The fourth S° level of four bosons on a centre of charge 4, by projecting the repulsion

Four identical spinless bosons of unit mass and charge −1 move around a fixed charge Z = 4. In the continuum and in atomic units, H = Σᵢ(pᵢ²/2 − 4/rᵢ) + Σᵢ<ⱼ 1/rᵢⱼ. The sector S° has L = 0 and odd parity, with multiplets at E₁ ≤ E₂ ≤ …. Enclose E₄.

Bounds and ranges are rounded outwards (lower ends down, upper ends up), with levels without repulsion and the blocks' levels rounded down. The shares kept and each step's gap come from the printed numbers.

Without repulsion the orbitals lie at −8/n², and S° begins with 1s2p3p4p and 1s2p3d4d at −11.389; 1s2p3p5p and 1s2p3d5d at −11.209; 1s2p3p6p and 1s2p3d6d at −11.112. So E₄ ≥ −11.209. As Z → ∞ the fourth level becomes 95.5% 1s2p3d5d and 4.5% 1s2p3p5p. The hydrogenic Slater integrals of 1s2p3d5d, in units of Z, are F⁰ = 59/243, G¹ = 112/2187 for 1s2p; F⁰ = 1819/16384, G² = 81/65536 for 1s3d; F⁰ = 402821/10077696, G² = 99875/272097792 for 1s5d; F⁰ = 207677/1953125, F² = 14502/390625, G¹ = 0.03737, G³ = 0.02180 for 2p3d; F⁰ = 0.03881, F² = 0.006179, G¹ = 0.005496, G³ = 0.003455 for 2p5d; F⁰ = 0.03545, F² = 0.008320, F⁴ = 0.004077, G⁰ = 0.001784, G² = 0.002837, G⁴ = 0.002446 for 3d5d.

For a projector P on pair functions, Cauchy–Schwarz gives 1/r₁₂ ≥ P(P r₁₂ P)⁻¹P (Bazley). With a single function this replaces ⟨1/r₁₂⟩ by 1/⟨r₁₂⟩. At Z = 4 the six pairs of 1s2p3d5d S° are:
pair | number | ⟨1/r₁₂⟩ | ⟨r₁₂⟩ | share kept
1s2p P° | 1 | F⁰ + G¹/3 = 1.039 | 1.277 | 75%
1s3d D | 1 | F⁰ + G²/5 = 0.4451 | 2.653 | 85%
1s5d D | 1 | F⁰ + G²/5 = 0.1602 | 8.635 | 72%
2p3d D° | 1 | F⁰ − F²/5 − G¹/5 + 3G³/35 = 0.3732 | 3.038 | 88%
2p5d D° | 1 | F⁰ − F²/5 − G¹/5 + 3G³/35 = 0.1471 | 8.748 | 78%
3d5d Pᵉ | 1 | F⁰ + F²/7 − 4F⁴/21 − G⁰ − G²/7 + 4G⁴/21 = 0.1366 | 9.007 | 81%
Summed over pairs, that keeps 1.83 of a repulsion of 2.30. With 1s2p3p5p mixed in, the first-order repulsion is 0.57621Z = 2.30.

Let P cover all pairs from 1s, 2p–5p, 3d–5d, so that a boson outside this set feels no repulsion. Lower all omitted orbitals of each l to the first of them, written for instance ≥4f (Fox). This comparison Hamiltonian splits into blocks. The inner block, with all four in the set, has 112 states, starting at −9.526, −9.456, −9.285 and −9.208. The others have infinitely degenerate levels. Here are the lowest few, one for each symmetry of the core, which is named by its largest component:
1s2p P° + ≥4f, ≥4f: −9.187 − 8/16 − 8/16 ≥ −10.187
1s2p3p Pᵉ + ≥6p: −9.475 − 8/36 ≥ −9.698
1s2p3d D° + ≥6d: −9.436 − 8/36 ≥ −9.659
1s + ≥4f, ≥4f, ≥4f: −8.000 − 8/16 − 8/16 − 8/16 ≥ −9.500
The first undercuts −9.208, so E₄ ≥ −10.187.

Next we add hydrogenic shells or compact orbitals r^(l+j) exp(−3.2r), j = 0, 1, …, whose one-boson levels are also replaced by lower bounds. Compact (1,1) means one s and one p in all. At each step E₄ lies above the lesser of the two block columns, and below full CI in the same orbitals, all verified in interval arithmetic. Gaps are relative to 1.810, the best CI energy's rise above −11.209, and times leave out the integrals and the other moves.
step | added | states | inner block's fourth level | lowest other block | CI | gap | seconds | other moves tried, and their gaps
1 | 1s, 2p–5p, 3d–5d | 112 | −9.208 | P° + ≥4f, ≥4f at −10.187 | −8.874 | 73% | 0.06 | –
2 | 6p–7p, 6d, 4f–5f, 5g | 1330 | −9.444 | P° + ≥6f, ≥6f at −9.630 | −9.313 | 18% | 0.4 | –
3 | 8p–9p, 7d–8d, 6f, 6g, 6h | 7505 | −9.472 | Pᵉ + ≥10p at −9.551 | −9.374 | 9.8% | 1 | –
4 | compact (1,1) | 9134 | −9.442 | Pᵉ + ≥10p at −9.514 | −9.392 | 6.7% | 3.0 | 10p–11p, 9d: 8.2%
5 | 10p–11p, 9d | 15062 | −9.447 | Pᵉ + ≥12p at −9.490 | −9.393 | 5.4% | 10 | –
6 | compact (2,2,1) | 21546 | −9.416 | Pᵉ + ≥12p at −9.459 | −9.398 | 3.4% | 13 | 12p: 4.9%
7 | 12p, 10d, 7f, 7g, 7h | 43940 | −9.417 | P° + ≥7i, ≥7i at −9.452 | −9.398 | 3.0% | 34 | –
8 | compact (3,3,2,1) | 66716 | −9.411 | P° + ≥7i, ≥7i at −9.448 | −9.399 | 2.7% | 45 | –
9 | compact (5,4,3,2) | 99641 | −9.408 | P° + ≥7i, ≥7i at −9.445 | −9.399 | 2.5% | 60 | –
Step 2 moves the limiting block's ≥4f to ≥6f for two bosons, worth 8(1/16 − 1/36 + 1/16 − 1/36) = 0.556, and the bound, now set by P° + ≥6f, ≥6f, gains 0.557. Step 3 moves the limiting block's ≥6f to ≥7f for two bosons, worth 8(1/36 − 1/49 + 1/36 − 1/49) = 0.118, and the bound, now set by Pᵉ + ≥10p, gains 0.079. The block P° + ≥7i, ≥7i still limits the last step. Further shells weren't added, within the limits set on the ladder. Thus −9.445 ≤ E₄ ≤ −9.399, from step 9.

These diagnostics are uncertified, and use unrounded values. The last CI state's repulsion of 1.40 comes mainly from the pair symmetries below. The fourth column is the share that the projection misses in each step's own CI state. The last is how far the fourth inner level, whichever state that then is, falls if this symmetry's repulsion is dropped.
symmetry | pairs | repulsion | missed at steps 1–9 | fall
P° | 1.51 | 0.802 | 10%, 8.6%, 8.3%, 3.7%, 3.8%, 1.7%, 1.7%, 1.1%, 0.83% | 1.23
D | 1.48 | 0.251 | 16%, 1.5%, 0.96%, 0.68%, 0.66%, 0.22%, 0.21%, 0.048%, 0.041% | 0.330
D° | 1.48 | 0.222 | 11%, 2.2%, 0.48%, 0.44%, 0.44%, 0.37%, 0.34%, 0.21%, 0.14% | 0.255
Pᵉ | 1.51 | 0.124 | 14%, 3.2%, 0.62%, 0.43%, 0.23%, 0.17%, 0.13%, 0.070%, 0.046% | 0.300
F° | 0.01 | 0.00150 | 28%, 11%, 3.9%, 1.9%, 1.8%, 1.7%, 1.6%, 0.76%, 0.35% | 0.0181
Fᵉ | 0.01 | 0.00126 | 13%, 8.8%, 0.99%, 0.68%, 0.68%, 0.62%, 0.49%, 0.38%, 0.32% | 0.0180
In all 0.0072 is missed, 93% of it in P° pairs, against a last gap of 0.046 that includes a drop of 0.037 to the block P° + ≥7i, ≥7i. Traces aside, the CI state (in brackets, the inner block's) has 1.000 (1.000) s, 1.514 (2.145) p, 1.477 (0.849) d and 0.010 (0.006) f bosons, and in unscreened orbitals it includes 16% (8.7%) 1s2p3d6d, 15% (10%) 1s2p3d5d and 4.1% (12%) 1s2p3p11p. So the two calculations put states of different character in fourth place.

Only a core of unnatural parity couples with a free boson to S°. The S° continuum starts at the lowest Pᵉ level of three bosons, which a separate calculation puts in [−9.386, −9.385]. So E₄ is bound by 0.013 to 0.060. Step 9's other eigenvalues put E₁ in [−9.455, −9.445], E₂ in [−9.445, −9.417] and E₃ in [−9.445, −9.405]. With the inner block's next level in place of its fourth, the best step gives only E₅ ≥ −9.445, which proves no gap above E₄.

Beyond first order, Δ = E₄ + (1261/1800)Z² − 0.57621Z lies in [−0.541, −0.494]. Projection and CI at other charges give:
Z = 6 (1s, 2p–10p, 3d–9d, 4f–5f, 5g + 25 compact): E₄ in [−22.262, −22.245], Δ in [−0.500, −0.482]
Z = 10 (1s, 2p–7p, 3d–7d, 4f + 25 compact): E₄ in [−64.807, −64.773], Δ in [−0.514, −0.479]